Lowest level of a polyomino of 14 squares with free and repulsive walls

A · · · · ·
B C D E F G
H I J K L ·
M · N · · ·

In the union of these 14 unit squares, a particle has the energy ∫|∇ψ|² + ∮αψ², so that ∂ψ/∂n + αψ = 0 on the boundary. Here α = 0.5 along the bottom of KL; and α = 0 (free, or Neumann) on every other wall. Bound the lowest eigenvalue λ, in the continuum. Also bound s = ∫ψ² over the wall with α = 0.5, for the normalized ground state.

Bounds are rounded outwards (lower ones down, upper ones up). Gaps and the bounds on s come from the printed numbers.

A constant ψ gives λ ≤ (0.5×2)/14 = 1/14. Along a straight run of squares, the energy per unit probability is at least the lowest level of an interval with the same length and end coefficients.

direction | runs | length | α at the ends | level ≥
along x | A, M, N | 1 | 0, 0 | 0
along x | BCDEFG | 6 | 0, 0 | 0
along x | HIJKL | 5 | 0, 0 | 0
along y | ABHM | 4 | 0, 0 | 0
along y | CI | 2 | 0, 0 | 0
along y | DJN | 3 | 0, 0 | 0
along y | EK, FL | 2 | 0, 0.5 | 0.1850
along y | G | 1 | 0, 0 | 0

No square's two runs are cheaper than A's, so slicing gives only λ ≥ 0.

From above, try a piecewise bilinear ψ with these corner values:

20 20  ·  ·  ·  ·  ·
20 19 17 15 13 13 13
20 19 17 14 13 12 13
20 19 16 13  9  8  ·
20 20 15 15  ·  ·  ·

Summed over A to N, ∫|∇ψ|² = (4 + 6 + 24 + 40 + 16 + 4 + 4 + 6 + 40 + 60 + 84 + 102 + 4 + 24)/6 = 209/3 and ∫ψ² = (14044 + 13692 + 11676 + 8950 + 6814 + 5854 + 5854 + 13692 + 11362 + 8130 + 5442 + 4020 + 14044 + 7842)/36 = 32854/9. The integral of ψ² is 584/3 where α = 0.5. So λ ≤ 1503/32854 ≤ 0.04575.

Hersch's method gives each shared edge its own number p, and adds p∫ψ² over that edge to the energy on one side and −p∫ψ² on the other, which changes nothing in total. Each square then separates into intervals with these Robin coefficients at their ends (α at walls), and λ is at least the lowest square's level. The table gives each interval's two coefficients and its ground state, with rounded constants and coordinates measured within the square, and adds up the exact levels, each rounded down.

square | x ends: ground state | y ends: ground state | level ≥
A | (0, 0): 1 | (0.042, 0): cos(0.204(1−y)) | 0.0414
B | (0, 0.086): cos(0.289x) | (0, −0.042): cosh(0.206y) | 0.0835 − 0.0426 = 0.0409
C | (−0.086, 0.138): cos(0.199x + 0.41) | (0.001, 0): cos(0.0316(1−y)) | 0.0394 + 0.0009 = 0.0403
D | (−0.138, 0.154): sinh(0.0723(1−x) + 0.51) | (0.047, 0): cos(0.215(1−y)) | −0.0053 + 0.0462 = 0.0409
E | (−0.154, 0.105): cosh(0.257(1−x) + 0.43) | (0.111, 0): cos(0.327(1−y)) | −0.0663 + 0.1070 = 0.0407
F | (−0.105, −0.042): cosh(0.387(1−x) − 0.11) | (0.204, 0): cos(0.437(1−y)) | −0.1499 + 0.1908 = 0.0409
G | (0.042, 0): cos(0.204(1−x)) | (0, 0): 1 | 0.0414
H | (0, 0.086): cos(0.289x) | (−0.042, 0): cosh(0.206(1−y)) | 0.0835 − 0.0426 = 0.0409
I | (−0.086, 0.141): cos(0.205x + 0.40) | (0, −0.001): cosh(0.0316y) | 0.0420 − 0.0011 = 0.0409
J | (−0.141, 0.325): cos(0.361x + 0.37) | (−0.042, −0.047): cosh(0.299y − 0.14) | 0.1301 − 0.0897 = 0.0404
K | (−0.325, 0.13): cosh(0.503(1−x) + 0.26) | (0.5, −0.111): cos(0.543y − 0.74) | −0.2535 + 0.2945 = 0.0410
L | (−0.13, 0): cosh(0.369(1−x)) | (0.5, −0.204): cos(0.420y − 0.87) | −0.1359 + 0.1763 = 0.0404
M | (0, 0): 1 | (0, 0.042): cos(0.204y) | 0.0414
N | (0, 0): 1 | (0, 0.042): cos(0.204y) | 0.0414

Hence λ ≥ 0.0403, set by C. Subdividing tightens this. Each row below uses the optimal p on its grid for the lower bound, and Rayleigh–Ritz with piecewise biquadratic functions for the upper one. Graded parts grow as 1:3:5:… from both ends.

parts per side | numbers p | functions | lower | upper | gap/upper | time
1 | 17 | 79 | 0.0410 | 0.0431 | 4.9% | 5 ms
2 equal | 90 | 269 | 0.04200 | 0.04286 | 2.0% | 10 ms
4 graded | 404 | 985 | 0.04247 | 0.04273 | 0.61% | 30 ms
8 graded | 1704 | 3761 | 0.042636 | 0.042701 | 0.15% | 90 ms
16 graded | 6992 | 14689 | 0.042680 | 0.042697 | 0.040% | 0.6 s

If α = 0.5 is changed to β, the old ground state shows that the new level is at most 0.042697 + (β − 0.5)s.

β | lower | upper | hence
0.25 | 0.026866 | 0.026877 | s ≤ 0.0634
0.45 | 0.040068 | 0.040094 | s ≤ 0.0526
0.55 | 0.045054 | 0.045088 | s ≥ 0.0471
0.75 | 0.052905 | 0.052955 | s ≥ 0.0408

The best biquadratic trial state has s = 0.0498.